Two qubits with Heisenberg exchange, and one mode with transverse coupling

With Pauli matrices X, Y, Z and an untruncated oscillator a, in units of a's quantum,
H = 0.5(Z₁ + Z₂) + 0.25(X₁X₂ + Y₁Y₂ + Z₁Z₂) + a†a + 0.8(X₁ + X₂)(a + a†).
Bound the ground energy E from below, by sums of squares and by constraints on the ground state's moments.

Bounds are rounded outwards (lower ones down, upper ones up). Gaps and percentages come from the printed numbers, unless stated otherwise.

H is real and commutes with Z₁Z₂(−1)^(a†a) and the relabelling (2 → 1, 1 → 2). A Ritz state with up to 16 quanta gives E ≤ −2.421488, which is S ≈ 1.67 below the uncoupled level at −0.750. Dropping the square A†A with A = 0.8(X₁ + X₂) + a leaves −1.28 + 0.5(Z₁ + Z₂) − 1.03X₁X₂ + 0.25(Y₁Y₂ + Z₁Z₂), so E ≥ −2.6544, a gap of 0.14 S.

Any other squares A†A may be dropped too, if what remains acts on the qubits alone. Letting A combine a, a† and qubit operators of the same symmetry gives −2.4700, closing 79% of that gap. Further terms in A, the best pair first, with the runners-up in brackets:
X₁X₂a and X₁X₂a†: −2.4291, 97% closed (in their place, the pair with Z₁Z₂a would reach about −2.4510 and that with Y₁Y₂a −2.4523).

Pruned and rounded, such a certificate is H = R + Σ Qᵢⱼvᵢ†vⱼ, with Q positive semidefinite and given by its lower triangle:
v = (X₁ + X₂, i(Y₁ + Y₂), a, a†, X₁X₂a, X₁X₂a†),
Q = [0.644; −0.139, 0.031; 0.4, −0.087, 0.25; 0.4, −0.087, 0.249, 0.25; 0.4, −0.087, 0.249, 0.249, 0.25; −0.4, 0.087, −0.249, −0.249, −0.249, 0.25].
Expanding reproduces H's terms with oscillators, here up to adjoints and relabelling:
X₁a: 0.4 + 0.4 + 0.4 − 0.4 = 0.8
a†a: 0.25 + 0.25 + 0.25 + 0.25 = 1
iY₁a: 0.087 − 0.087 = 0
X₁Z₂a: 0.087 − 0.087 = 0
a²: 0.249 − 0.249 = 0
X₁X₂a²: −0.249 + 0.249 = 0
X₁X₂a†a: 2·0.249 − 2·0.249 = 0
What remains is R = −1.85 + 0.222(Z₁ + Z₂) − 0.54X₁X₂ + 0.188Y₁Y₂ + 0.25Z₁Z₂, whose lowest eigenvalue gives E ≥ −2.453. This short version closes 86% of the first gap.

Allowing every A that is linear in the oscillator is the same as minimizing ⟨H⟩ over moments of degree 2 with all ⟨A†A⟩ ≥ 0, and gives −2.4281. An eigenstate also has ⟨[H, O]⟩ = 0, which that optimum violates. Of the most violated cases, these four gain most, with shares from unrounded bounds:
[H, X₁Z₂a] = −0.8Z₂ − 0.8iX₁Y₂ + 0.5i(Y₁a − Y₂a) − X₁Z₂a + iY₁Z₂a − 1.6i(X₁Y₂a² + X₁Y₂a†a) has the mean −0.20. Imposed alone, it closes 28% of what is left.
[H, iY₁a] = −0.8Z₁ − 0.8iY₁X₂ + X₁a − iY₁a + 0.5(X₁Z₂a − Z₁X₂a) − 1.6(Z₁a² + Z₁a†a) has the mean 0.20. Imposed alone, it closes 9.0% of what is left.
[H, X₁X₂a²] = −1.6(X₁a + X₂a) − 2X₁X₂a² + i(X₁Y₂a² + Y₁X₂a²) has the mean 0.17. Imposed alone, it closes 7.8% of what is left.
[H, X₁a] = −0.8 − 0.8X₁X₂ − X₁a + iY₁a + 0.5i(Y₁Z₂a − Z₁Y₂a) has the mean −0.0038. Imposed alone, it closes under 1% of what is left.
A ground state has ⟨O†[H, O]⟩ ≥ 0 as well, since O cannot lower its energy. One case limits the fourth moment:
O = a²: ⟨1.6(X₁a†²a + X₂a†²a) + 2a†²a²⟩ ≤ 0.

In the table O runs over the products whose commutator fits the degree, and ⟨Oᵢ†[H, Oⱼ]⟩ is a positive matrix.
constraints | moments | lower bound | gap/S | time
degree 2: squares | 19 | −2.4281 | 0.0040 | 10 ms
and [H, O] | 19 | −2.4237 | 0.0013 | 10 ms
and O†[H, O] | 19 | −2.4227 | 7.3e-4 | 20 ms
degree 4: squares alone | 44 | −2.4281 | 0.0040 | 20 ms
and O†[H, O] for O = a² | 44 | −2.4251 | 0.0022 | 20 ms
and [H, O] | 44 | −2.42244 | 5.7e-4 | 30 ms
and O†[H, O] | 44 | −2.421567* | 4.7e-5 | 0.1 s
*Proved, but the solver was too inaccurate to tell whether these constraints give more.
Squares of degree 4 alone gain nothing, as their quartic terms cannot cancel. The solver's residuals are bounded with the ground state's ‖aᵏψ‖ ≤ 1.6ᵏ, which follows from taking those powers for O. Maximizing ⟨H⟩ under the last row's constraints gives E ≤ −2.4183 with no trial state.

With ⟨H⟩ held below the Ritz bound, the sixth row encloses these moments of the equal mixture of ground states:
moment | first row's optimum (uncertified) | proved
⟨Z₁⟩ | −0.236 | [−0.24, −0.22]
⟨X₁X₂⟩ | 0.947 | [0.937, 0.945]
⟨Y₁Y₂⟩ | −0.070 | [−0.02, 0.00]
⟨Z₁Z₂⟩ | 0.123 | [0.06, 0.08]
⟨X₁a⟩ | −1.512 | [−1.52, −1.49]
⟨a²⟩ | 2.420 | [2.39, 2.43]
⟨a†a⟩ | 2.397 | [2.35, 2.40]